Interstitial ordering on the stacked triangular lattice, with a hard core, V₄, V₅ and V₆

The infinite stacked triangular lattice consists of the integer points (x, y, z), with metric R² = x² + xy + y² + 2z². Each site has an occupation n = 0 or 1, and H = Σ V nᵢnⱼ, counting each pair once, with couplings labelled by symmetry class. No two particles may form a pair of class 1, 2, 3 or 3′. The particles model guest atoms in the galleries of a layered host, ignoring any lower symmetry of the host.

class | R² | example | pairs per site
1 | 1 | (0,0,0) to (1,0,0) | 3
2 | 2 | (0,0,0) to (0,0,1) | 1
3 | 3 | (0,0,0) to (1,0,1), Δz = ±1 | 6
3′ | 3 | (0,0,0) to (1,1,0), Δz = 0 | 3
4 | 4 | (0,0,0) to (2,0,0) | 3
5 | 5 | (0,0,0) to (1,1,1) | 6
6 | 6 | (0,0,0) to (2,0,1) | 6

Bound the least energy per site E₀ at each filling θ from 0 to close packing, for (V₄, V₅, V₆) = (3, −1, 1), (10, −7, 7), (3, 1, 3), (10, 2, 3), (5, 4, 3) and (5, 1, 1).

With spatial averages θ = ⟨n⟩ and P = ⟨nᵢnⱼ⟩, the energy per site is E = 3V₄P₄ + 6V₅P₅ + 6V₆P₆. An inequality that holds in every state of a small cluster can be averaged over all the cluster's symmetry images. That makes it a linear constraint on these moments in any configuration, periodic or not. Below, a, b, c, … are the values on a cluster's sites, in order, and brackets give the classes of their pairs. Coexisting domains of two structures attain the chord between their points (θ, E). Kanamori's method proves a chord to be E₀ by writing E minus the chord as a sum of nonnegative terms.

For (3, −1, 1), E = 9P₄ − 6P₅ + 6P₆. A search of periodic cells suggests these structures, with moments (θ, P₄, P₅, P₆):
I: the empty lattice; (0, 0, 0, 0); E = 0
II: particles only at (0,0,0), with periods (2,−1,−1), (1,1,1), (1,−2,1) (9-site cell); (1/9, 0, 1/18, 0); E = −1/3
III: particles only where 3x + y + 4z ≡ 0 mod 8 (8-site cell); (1/8, 0, 1/24, 1/24); E = 0

On the 5-site cluster a (1,−1,0), b (0,0,0), c (0,1,0), d (0,0,1), e (2,0,1) [ab, ac, ad, bc, bd, cd excluded; de in class 4; ae, ce in 5; be in 6], the integer N = a+b+c+d−e has ⟨N⟩ = 3θ and ⟨N²⟩ = 5θ − 2P₄ − 4P₅ − 2P₆, so N(N−1) ≥ 0 gives L₁ = θ − P₄ − 2P₅ − P₆ ≥ 0.
Chord I–II is exact, as E + 3θ = 3L₁ + 12P₄ + 9P₆ ≥ 0.
On the 12-site cluster a (0,0,0), b (1,0,0), c (2,0,0), d (0,1,0), e (1,1,0), f (0,2,0), g (0,0,1), k (1,0,1), l (2,0,1), m (0,1,1), o (1,1,1), p (0,2,1) [48 pairs excluded; ac, af, cf, gl, gp, lp in 4; ao, bp, cm, dl, eg, fk in 5; al, ap, cg, cp, fg, fl in 6], N = a+b+c+d+e+f+g+k+l+m+o+p has ⟨N⟩ = 12θ and ⟨N²⟩ = 12θ + 12P₄ + 12P₅ + 12P₆, so (N−1)(N−2) ≥ 0 gives L₂ = 1 − 12θ + 6P₄ + 6P₅ + 6P₆ ≥ 0.
Chord II–III is exact, as E − (24θ − 3) = 12L₁ + 3L₂ + 3P₄ ≥ 0.
On a (0,0,0), b (1,0,0), c (2,0,0), d (0,1,0), e (1,1,0), f (0,0,1), g (1,0,1), k (2,0,1), l (0,1,1), m (1,1,1) [ab, ad, ae, af, ag, al, bc, bd, be, bf, bg, bk, bl, bm, cd, ce, cg, ck, cm, de, df, dg, dl, dm, eg, ek, el, em, fg, fl, fm, gk, gl, gm, kl, km, lm excluded; ac, fk in 4; am, cl, dk, ef in 5; ak, cf in 6], N = a+b+c+d+e+f+g+k+l+m has ⟨N⟩ = 10θ and ⟨N²⟩ = 10θ + 4P₄ + 8P₅ + 4P₆, so (N−1)(N−2) ≥ 0 gives L₃ = 1 − 10θ + 2P₄ + 4P₅ + 2P₆ ≥ 0.
Also 1/8 − θ = (1/4)L₁ + (1/8)L₃, so III is close-packed.

So at chemical potential μ the ground state has θ = 1/9 for −3 < μ < 24. A linear program at fixed θ also bounds E₀, starting from the range that the one-site moment leaves each term alone (Fréchet's inequalities). The table gives its bound at the θ of II and III as larger clusters are admitted, and the worst gap there, relative to |E| = 1/3 of II.

θ | 1/9 | 1/8 | gap
each term alone (Fréchet) | −2/3 | −3/4 | 225%
plus L on ≤ 5 sites | −1/3 | −3/8 | 113%
plus L on ≤ 10 sites | −1/3 | −3/8 | 113%
plus L on ≤ 12 sites | −1/3 | 0 | 0

For (10, −7, 7), E = 30P₄ − 42P₅ + 42P₆. The candidates are:
I: θ = 0, E = 0
II: θ = 1/9, E = −7/3
IV: particles only at (0,0,0), with periods (2,−2,0), (1,1,1), (1,1,−1) (8-site cell); (1/8, 1/24, 1/24, 0); E = −1/2

Chord I–II is exact, as E + 21θ = 21L₁ + 51P₄ + 63P₆ ≥ 0.
Chord II–IV is exact, as E − (132θ − 17) = 72L₁ + 17L₂ + 12P₆ ≥ 0.
So θ = 1/9 for −21 < μ < 132. At θ = 1/9 the linear program's bound, with Fréchet's inequalities always kept, drops from −7/3 to −14/3 without L₁. No other single L matters there.

For (3, 1, 3), E = 9P₄ + 6P₅ + 18P₆. The candidates are:
I: θ = 0, E = 0
V: particles only where 4x − 2y + 7z ≡ 0 mod 14 (14-site cell); (1/14, 0, 0, 0); E = 0
VI: particles only where 3x + 2y + 5z ≡ 0 mod 10 (10-site cell); (1/10, 0, 1/30, 0); E = 1/5
II: θ = 1/9, E = 1/3
IV: θ = 1/8, E = 5/8

Chord I–V is exact, as E = 9P₄ + 6P₅ + 18P₆ ≥ 0.
On a (1,0,0), b (2,0,0), c (0,1,0), d (1,1,0), e (2,1,0), f (0,2,0), g (1,2,0), k (1,0,1), l (2,0,1), m (0,1,1), o (1,1,1), p (2,1,1), r (0,2,1), s (1,2,1) [67 pairs excluded; ag, bf, ce, ks, lr, mp in 4; ap, ar, bm, bs, cl, cs, ek, er, fk, fp, gl, gm in 5; as, br, cp, em, fl, gk in 6], N = a+b+c+d+e+f+g+k+l+m+o+p+r+s has ⟨N⟩ = 14θ and ⟨N²⟩ = 14θ + 12P₄ + 24P₅ + 12P₆, so (N−1)(N−2) ≥ 0 gives L₄ = 1 − 14θ + 6P₄ + 12P₅ + 6P₆ ≥ 0.
Chord V–VI is exact, as E − (7θ − 1/2) = (1/2)L₄ + 6P₄ + 15P₆ ≥ 0.
Chord VI–II is exact, as E − (12θ − 1) = L₂ + 3P₄ + 12P₆ ≥ 0.
Chord II–IV is exact, as E − (21θ − 2) = 3L₁ + 2L₂ + 9P₆ ≥ 0.
So θ = 1/14 for 0 < μ < 7, θ = 1/10 for 7 < μ < 12 and θ = 1/9 for 12 < μ < 21. At θ = 1/8 the linear program's bound drops from 5/8 to 1/2 without L₁ and 3/8 without L₂. No other single L matters there.

For (10, 2, 3), E = 30P₄ + 12P₅ + 18P₆. The candidates are:
I: θ = 0, E = 0
V: θ = 1/14, E = 0
VI: θ = 1/10, E = 2/5
II: θ = 1/9, E = 2/3
III: θ = 1/8, E = 5/4

Chord I–V is exact, as E = 30P₄ + 12P₅ + 18P₆ ≥ 0.
Chord V–VI is exact, as E − (14θ − 1) = L₄ + 24P₄ + 12P₆ ≥ 0.
Chord VI–II is exact, as E − (24θ − 2) = 2L₂ + 18P₄ + 6P₆ ≥ 0.
Chord II–III is exact, as E − (42θ − 4) = 6L₁ + 4L₂ + 12P₄ ≥ 0.
So θ = 1/14 for 0 < μ < 14, θ = 1/10 for 14 < μ < 24 and θ = 1/9 for 24 < μ < 42. At θ = 1/8 the linear program's bound drops from 5/4 to 1 without L₁ and 3/4 without L₂. No other single L matters there.

For (5, 4, 3), E = 15P₄ + 24P₅ + 18P₆. The candidates are:
I: θ = 0, E = 0
V: θ = 1/14, E = 0
VI: θ = 1/10, E = 4/5
IV: θ = 1/8, E = 13/8

Chord I–V is exact, as E = 15P₄ + 24P₅ + 18P₆ ≥ 0.
Chord V–VI is exact, as E − (28θ − 2) = 2L₄ + 3P₄ + 6P₆ ≥ 0.
Chord VI–IV is exact, as E − (33θ − 5/2) = L₂ + (3/2)L₄ + 3P₆ ≥ 0.
So θ = 1/14 for 0 < μ < 28 and θ = 1/10 for 28 < μ < 33. At θ = 1/8 the linear program's bound drops from 13/8 to 3/2 without L₂. No other single L matters there.

For (5, 1, 1), E = 15P₄ + 6P₅ + 6P₆. The candidates are:
I: θ = 0, E = 0
V: θ = 1/14, E = 0
VI: θ = 1/10, E = 1/5
III: θ = 1/8, E = 1/2

Chord I–V is exact, as E = 15P₄ + 6P₅ + 6P₆ ≥ 0.
Chord V–VI is exact, as E − (7θ − 1/2) = (1/2)L₄ + 12P₄ + 3P₆ ≥ 0.
Chord VI–III is exact, as E − (12θ − 1) = L₂ + 9P₄ ≥ 0.
So θ = 1/14 for 0 < μ < 7 and θ = 1/10 for 7 < μ < 12. At θ = 1/8 the linear program's bound drops from 1/2 to 3/8 without L₂. No other single L matters there.

The searches whose results were kept took 0.2 s, with candidate clusters and inequalities already listed.